Completing the square for He₂H₃⁶⁺ as a trigonal bipyramid

Nuclei 1–3 (charge 1) are at height z = 0, 0.48 from the z axis, at azimuths 0°, 120° and 240°; nucleus 4 (charge 2) is at (0,0,0.8); nucleus 5 (charge 2) is at (0,0,−0.8). They are held fixed. An electron in ℝ³, at distances r₁, …, r₅ from them, has H = −½Δ − 1/r₁ − 1/r₂ − 1/r₃ − 2/r₄ − 2/r₅ in atomic units. We bound its ground energy E from below by an inequality that holds point by point.

Bounds are rounded outwards (lower ones down, upper ones up), and the proved floor on W also leaves a small margin. Gaps, and the percentages of them closed, come from the printed numbers.

For any real vector field F, ‖∇ψ + Fψ‖² ≥ 0 shows that E is at least the infimum of W = V + ½div F − ½|F|², V being H's potential. With unit vectors uᵢ pointing away from the nuclei, div uᵢ = 2/rᵢ. So F = u₁ + u₂ + u₃ + 2u₄ + 2u₅ cancels V exactly, but reaches |F| = 7 far away and proves only E ≥ −24.5.

The point group D₃h makes the sites within {1–3} and {4,5} equivalent. The distances are
site | to 1 | to 2 | to 3 | to 4 | to 5
1 | 0 | 0.831 | 0.831 | 0.933 | 0.933
4 | 0.933 | 0.933 | 0.933 | 0 | 1.6

Keep those cusps but let F = Σ fᵢuᵢ weaken with tᵢ = rᵢ/(rᵢ + 0.8). Then V + ½div F = Σ [(fᵢ − Zᵢ)/rᵢ + ½uᵢ·∇fᵢ], Zᵢ being the charges. Tuning the coefficients, and then searching among round ones nearby, gives
f₁ = 1 − 2.6t₁ − 1.7t₁² + 0.3t₁(t₂+t₃) + 2.5t₁(t₄+t₅),
f₄ = 2 − 1.6t₄ − 5.6t₄² + 1.5t₄(t₁+t₂+t₃) − 0.8t₄t₅,
and the others by symmetry. Far away every t is 1, so Σ fᵢ = 3×2.3 + 2×(−1.5) = 3.9 and W = −7.605. At some nearer points, in floating point, with W from the two rounded columns before it:
point | all tᵢ | all fᵢ | V + ½div F | ½F² | W
centroid | 0.38 0.38 0.38 0.50 0.50 | 0.81 0.81 0.81 0.44 0.44 | −7.739 | 0.000 | −7.739
midway 1–2 | 0.34 0.34 0.47 0.51 0.51 | 0.87 0.87 0.69 0.40 0.40 | −7.228 | 0.427 | −7.655
midway 1–4 | 0.37 0.48 0.48 0.37 0.60 | 0.81 0.64 0.64 1.21 0.02 | −6.896 | 0.599 | −7.495
0.8 beyond 1, seen from the centroid | 0.50 0.66 0.66 0.65 0.65 | 1.11 0.93 0.93 0.01 0.01 | −2.750 | 4.246 | −6.996
0.8 beyond 4, seen from the centroid | 0.68 0.68 0.68 0.50 0.75 | 0.85 0.85 0.85 1.02 −0.37 | −2.513 | 4.811 | −7.324
At a nucleus W stays finite, but can depend on the direction of approach: −7.00 ± 0.61 at 1 and −6.22 ± 0.79 at 4. The lowest value that a search finds is −7.739, at the distances 0.48, 0.48, 0.48, 0.81, 0.79 from the nuclei. Points prove nothing between them, so interval arithmetic covers space, up to symmetry, with about 40000 boxes, and proves W ≥ −7.75 in all of them and beyond. Hence E ≥ −7.75.

W is concave in the coefficients, so tuning them is a convex problem. The proved floors below come from unrounded coefficients, tuned with a penalty on their size and a margin far away to spare boxes; the last column is the optimum without those, on sample points and uncertified. If ten million boxes give no proof, the penalty is raised, and the table counts only the last try. Gaps are measured from the top of −7.5249 ≤ E ≤ −7.5228, which 20 Sturmian shells give in 3.1 s.
terms in fᵢ | coefficients | E ≥ | gap/(−E) | boxes | time | optimum
tᵢ | 2 | −11.4 | 52% | 1000 | 0.1 s | −11.3
up to tᵢ² | 4 | −9.93 | 32% | 4000 | 0.2 s | −9.84
up to tᵢ⁴ | 8 | −8.54 | 14% | 700000 | 1.2 s | −8.48
up to tᵢ², tᵢtⱼ | 8 | −7.69 | 2.2% | 1000000 | 4.5 s | −7.67
up to tᵢ³, tᵢtⱼ | 10 | −7.575 | 0.69% | 6000000 | 20 s | −7.574
up to tᵢ⁴, tᵢtⱼ, tᵢ²tⱼ, tᵢtⱼ² | 20 | −7.55 | 0.36% | 6000000 | 21 s | −7.543

From the optimum −9.84, two more powers of tᵢ close 59% of the gap, and the products tᵢtⱼ instead close 94%. Leaving out one product and its symmetric partners lowers the optimum −7.67 to −7.80 for t₁t₄ (0.933 apart) and −7.73 for t₄t₅ (1.6 apart), but widens the fourth row's optimal gap by under a fifth for t₁t₂ (0.831 apart).